The scattering length of the finite-range potential (1 − r²)²/r^(3/2) in the s wave, bounded by its Born series

In the continuum in three dimensions, H = −∇² + g v(r) (ħ = 1, mass ½), with v(r) = (1 − r²)²/r^(3/2) for r < 1 and v = 0 beyond. At zero energy and ℓ = 0 the radial function R approaches 1 − a/r. How tightly do N Born terms confine a at g = 2 and g = −0.8, and what changes with ℓ = 1?

Bounds are rounded outwards (lower ones down, upper ones up), as is the limit on the eigenvalues x, but coefficients in formulas go to the nearest. Percentages, except shares of μ, come from the printed numbers.

Expand R = Σ(−g)ⁿfₙ from the free solution f₀ = 1. Later orders are bounded and solve −fₙ₊₁″ − 2fₙ₊₁′/r = v fₙ with fₙ₊₁′(1) = −fₙ₊₁(1). Then a = m₀g − m₁g² + m₂g³ − …, with mₙ = fₙ₊₁(1).

v f₀ = 1/r^(3/2) − 2√r + r^(5/2)
f₁ = 64/45 − 4√r/3 + 8r^(5/2)/35 − 4r^(9/2)/99
m₀ = 64/231 ≈ 0.2770563
v f₁ = 64/(45r^(3/2)) − 4/(3r) − 128√r/45 + 304r/105 + 64r^(5/2)/45 − 6344r³/3465 + 1072r⁵/3465 − 4r⁷/99
f₂ = 1449472/1091475 − 256√r/135 + 2r/3 + 512r^(5/2)/1575 − 76r³/315 − 256r^(9/2)/4455 + 3172r⁵/51975 − 134r⁷/24255 + 2r⁹/4455
m₁ = 626/3465 ≈ 0.1806638
m₂ ≈ 0.1304419, m₃ ≈ 0.09644321, m₄ ≈ 0.07177453, m₅ ≈ 0.05351898, m₆ ≈ 0.03993008

These are moments of a positive measure μ on the eigenvalues x of the Birman–Schwinger kernel K = √v (−∇²)⁻¹ √v, and a = ∫ g dμ/(1 + gx). Here Tr K = 64/45 ≈ 1.4222 and Tr K² = 1024/1617 ≈ 0.63327, which exceeds each x², so 0 < x < 1/1.25. For g > −1.25, Jensen's inequality for dμ shows that (64g/231)/(1 + 313g/480) is below a for repulsion and above it for attraction. For x dμ it gives a ≤ 64g/231 − (626g²/3465)/(1 + 0.722015g). For (1 − 1.25x)dμ, whose mean is (m₁ − 1.25m₂)/(m₀ − 1.25m₁) ≈ 0.343795, it gives a ≥ 0.0898307g/(1 + 0.343795g) + 0.187226g/(1 + 4g/5). With m₀m₂ − m₁² ≈ 0.0035003, m₀m₃ − m₁m₂ ≈ 0.0031541 and m₁m₃ − m₂² ≈ 0.00040871, the two-point Gauss rule sharpens the first formula to (64g/231 + 0.0689848g²)/(1 + 0.901076g + 0.116763g²). Decimals are shown rounded, while these formulas, the Born sums and the bounds use unrounded ones. The tables use such rules for N moments, fixing nodes at the ends of the range as needed (Radau, Lobatto), and gaps are relative to a as found by direct integration.

At g = 2 the series diverges, its radius being below m₀/m₁ ≈ 1.534:
N | Born sum | lower | upper | gap
1 | 0.5541 | 0.213 | 0.555 | 135%
2 | −0.1685 | 0.240 | 0.277 | 15%
3 | 0.8750 | 0.2504 | 0.2585 | 3.2%
4 | −0.6681 | 0.25390 | 0.2558 | 0.75%
5 | 1.629 | 0.25402 | 0.254189 | 0.066%
6 | −1.797 | 0.2541495 | 0.254171 | 0.0085%
7 | 3.315 | 0.25415036 | 0.25415151 | 0.00045%
Direct integration (uncertified) gives 0.25415135, so the upper bound has 87% of the slack at N = 4.

At g = −0.8 the sector has no bound state, since 0.8 < 1.25:
N | Born sum | lower | upper | gap
1 | −0.2216 | −0.616 | −0.221 | 79%
2 | −0.3373 | −0.543 | −0.463 | 16%
3 | −0.4041 | −0.516 | −0.4953 | 4.1%
4 | −0.4436 | −0.5065 | −0.50158 | 0.98%
5 | −0.4671 | −0.50230 | −0.501865 | 0.087%
6 | −0.4811 | −0.501920 | −0.50188673 | 0.0066%
Direct integration (uncertified) gives −0.50188732, so the four-term sum misses by 12% and the Gauss rule by 0.061%.

With ℓ = 1, R approaches r − a/r², R/r = Σ(−g)ⁿfₙ, f₀ = 1 and −fₙ₊₁″ − 4fₙ₊₁′/r = v fₙ with fₙ₊₁′(1) = −3fₙ₊₁(1):
v f₀ = 1/r^(3/2) − 2√r + r^(5/2)
f₁ = 64/135 − 4√r/7 + 8r^(5/2)/55 − 4r^(9/2)/135
m₀ = 64/3465 ≈ 0.01847042
v f₁ = 64/(135r^(3/2)) − 4/(7r) − 128√r/135 + 496r/385 + 64r^(5/2)/135 − 9272r³/10395 + 304r⁵/1485 − 4r⁷/135
f₂ = 177664/1403325 − 256√r/945 + r/7 + 512r^(5/2)/7425 − 248r³/3465 − 256r^(9/2)/18225 + 1159r⁵/51975 − 152r⁷/51975 + r⁹/3645
m₁ = 241/155925 ≈ 0.001545615
m₂ ≈ 0.0001726596, m₃ ≈ 0.00002136292
Now Tr K = 64/135 ≈ 0.47407 and Tr K² = 13312/467775 ≈ 0.028458, so 0 < x < 1/5.9. For g > −5.9, 0.0140084g/(1 + 0.0563476g) + 0.00446202g/(1 + 10g/59) ≤ a ≤ 64g/3465 − (241g²/155925)/(1 + 0.111709g). At g = 2 that is 0.031844 ≤ a ≤ 0.031888, around the integrated 0.03186780, a gap of 0.14% instead of 3.2%. The Gauss rule (64g/3465 + 0.00140248g²)/(1 + 0.159612g + 0.00400851g²) gives a ≥ 0.03186708. Numerically, the largest x is 1/7.416 instead of 1/1.340, and its share of μ 43% instead of 83%.